Onsager's bound for 200 ions in an anisotropic harmonic trap

200 classical point ions move in three dimensions, each of charge q = 1. A pair at distance r has the energy qq′/r, and the trap gives each particle (x² + 9y² + 9z²)/2. Enclose the lowest energy E₀.

Bounds are rounded outwards (lower ones down, upper ones up), and the balanced spring constants down. Gaps come from the printed bounds.

Onsager's idea is to smear each charge over a ball of radius a. By Newton's theorem that can only lower the repulsions, and it adds the self-energy 3q²/(5a). The result is a charged fluid, whose energy is convex in its density, so it can't lie below the fluid's equilibrium.

The fluid. A uniform ellipsoid with charge Q = 200 cancels the trap if its semi-axes have the product 3Q/19 = 600/19 and its depolarizing factors are 1/19, 9/19 and 9/19. The semi-axes X, Y, Z = 9.50794, 1.82246, 1.82246 balance spring constants of 0.99999, 8.99989, 8.99989, just below the true ones, which keeps the bound valid. Its energy is 0.9Q² R_F(X², Y², Z²) = 36000 × 0.2503067 ≈ 9011.04, with Carlson's elliptic integral.

Smearing also raises a particle's trap energy by (19/10)qa². The two costs are least at a³ = (3/19)q, when the ball has the fluid's density, and then total 0.9q²/a. So a = 0.5405, and with the unrounded a each particle costs 1.66515. Subtracting 333.03 gives E₀ ≥ 8678.01.

The best of 131 numerical descents gives 8678.01 ≤ E₀ ≤ 8682.85. Smearing adds 11.69 to each of its second moments Σqx², which the table compares with the fluid's.
axis | fluid's edge | farthest particle | fluid's moment | crystal's | smeared crystal's
x | 9.51 | 8.99 | 3616 | 3604 | 3616
y | 1.82 | 1.43 | 132.9 | 121.4 | 133.1
z | 1.82 | 1.43 | 132.9 | 121.4 | 133.1

Overlapping balls account for 15.2% of the gap (uncertified, from unrounded values): 771 pairs within 1.08, the closest at 0.82. The rest is the smeared crystal's energy above the fluid's. Relative to the correlation energy, 328.2, by which the crystal undercuts the 9011.04 of the fluid, the gap is 1.5%. Other shapes, each at its best size, do no better:
smearing | lower bound | gap
hollow spheres | 8661.3 | 6.6%
Gaussian clouds | 8666.7 | 4.9%

By the virial theorem the trap holds a third of E₀, so in any ground state its energy is between 2892.67 and 2894.29.